Dicke model of 50 + 5 + 1 qubits

Qubits with Pauli matrices X, Y, Z form groups of N = 50, 5 and 1, and Σₛ sums over group s. They couple to an untruncated mode through q = a + a† and yₛ = ΣₛXᵢ/√Nₛ. In units of a's quantum,
H = a†a + 0.125Σ₁Zᵢ + 0.25Σ₂Zᵢ + 0.75Σ₃Zᵢ + 0.5qy₁ + 0.4qy₂ + 0.25qy₃.
Enclose the ground energy E over all spin sectors, and ⟨q²⟩.

Bounds are rounded outwards (lower ones down, upper ones up), and product states' energies are rounded up. Gaps come from the printed numbers.

With |A|² = A†A, a†a = |a − a†|²/4 + q²/4 − 1/2, so the commuting coordinates x = (q, y₁, y₂, y₃) have the potential xᵀKx/4, with K = [1, 1, 0.8, 0.5; 1, 0, 0, 0; 0.8, 0, 0, 0; 0.5, 0, 0, 0]. The qubits' splittings are Δ = 0.25, 0.5, 1.5. If each group were an oscillator (Holstein–Primakoff), the squared frequencies would be the eigenvalues of diag(1, 0.25, 0.5, 1.5)(K + diag(0, 0.25, 0.5, 1.5)), so z⁴ − 3.5625z³ + 2.33625z² + 0.72828125z − 0.156328125 = 0 and z ≈ −0.331, 0.155, 1.20, 2.54. A negative root means that ⟨X⟩ = 0 is unstable at large N, so there is no estimate. A product state with ⟨X⟩ = 0.982, 0.989, 0.951, and each mode in its best Gaussian state, gives E ≤ −22.70426. Ritz's method on 1092 permutation-symmetric states about it gives E ≤ −22.71015, a gain of C ≈ 0.00589.

From below, subtract |A|²/4 for one operator A on each mode and each qubit, as if the ground state were a Gaussian in x.
For a: A = (a − a†) + 0.9956q + 1.0234y₁ + 0.7764y₂ + 0.3412y₃. Its commutator leaves (0.9956 − 1)/2 = −0.0022.
For a qubit of group 1: A = −icY + 1.1503(X − y₁/√50) + (0.0442q + 0.204y₁ − 0.441y₂ − 0.0319y₃)/√50. Its own X has the weight 1.1503 + (0.204 − 1.1503)/50 = 1.131374, so c = 0.25/1.131374 ≈ 0.22097 makes the commutator supply 0.125Z. In the sum over the group, Σ(X − y/√N)² = N − y² and its cross terms cancel, so the group costs 50(c² + 1.1503²)/4 ≤ 17.15023.
For a qubit of group 2: A = −icY + 1.8237(X − y₂/√5) + (0.0346q − 0.4557y₁ + 1.5861y₂ − 0.023y₃)/√5. Its own X has the weight 1.8237 + (1.5861 − 1.8237)/5 = 1.77618, so c = 0.5/1.77618 ≈ 0.28150, and the cost is 5(c² + 1.8237²)/4 ≤ 4.25641.
For the single qubit: A = −icY + 0.0748q − 0.1624y₁ − 0.1115y₂ + 2.1738y₃, with c = 1.5/2.1738. Adding 2.2009²(y₃² − 1)/4 = 0 makes its cost (c² + 2.2009²)/4 ≤ 1.33003.
Let W's rows be the linear forms in x that end each A. What is left of K is
K + diag(0, 1.1503², 1.8237², 2.2009²) − WᵀW = [0.0000348, 0.0000009, −0.0000305, −0.00009318; 0.0000009, 0.00019028, 0.00007441, −0.00013246; −0.0000305, 0.00007441, 0.00045827, −0.00011658; −0.00009318, −0.00013246, −0.00011658, 0.00059032].
That is positive semidefinite, with the nonzero pivots 3.5e-5, 1.9e-4, 4.0e-4, 2.0e-4, so E ≥ −0.0022 − 17.15023 − 4.25641 − 1.33003 = −22.73887.

With more digits, and with parts of W left out:
restriction | lower bound | gap/C | time
no x in the mode's A (adiabatic) | −23.205 | 84 | 10 ms
W diagonal | −23.909 | 204 | 10 ms
no q in the qubits' A | −22.738 | 4.7 | 10 ms
no y in the mode's A | −23.202 | 84 | 10 ms
no restriction | −22.73443 | 4.1 | 10 ms

Re-optimized squares give H + 0.01q² ≥ −21.91526 and H − 0.01q² ≥ −23.62399. Subtracting E ≤ −22.71015 and dividing shows 79.489 ≤ ⟨q²⟩ ≤ 91.384 in the ground state, where a's vacuum has 1.

With one thing changed, and C taken afresh in each row:
change | product state's ⟨X⟩ | its energy | oscillator estimate | E | gap/C
mode–qubit couplings × 0.25 | 0, 0, 0 | −8.250000 | −8.273141 | [−8.273071, −8.273056] | 6.5e-4
× 0.5 | 0.662, 0.745, 0.462 | −8.620 | unstable | [−8.722, −8.673] | 0.92
× 0.75 | 0.942, 0.962, 0.855 | −13.740 | unstable | [−13.792, −13.755] | 2.5
× 1.5 | 0.996, 0.998, 0.99 | −49.6354 | unstable | [−49.6508, −49.6381] | 4.7
× 2 | 0.999, 0.999, 0.997 | −87.8076 | unstable | [−87.8172, −87.8095] | 4.1
each N × 4 | 0.982, 0.989, 0.951 | −90.8170 | unstable | [−90.8468, −90.8229] | 4.1
each N × 20 | 0.982, 0.989, 0.951 | −454.0853 | unstable | [−454.1156, −454.0916] | 3.8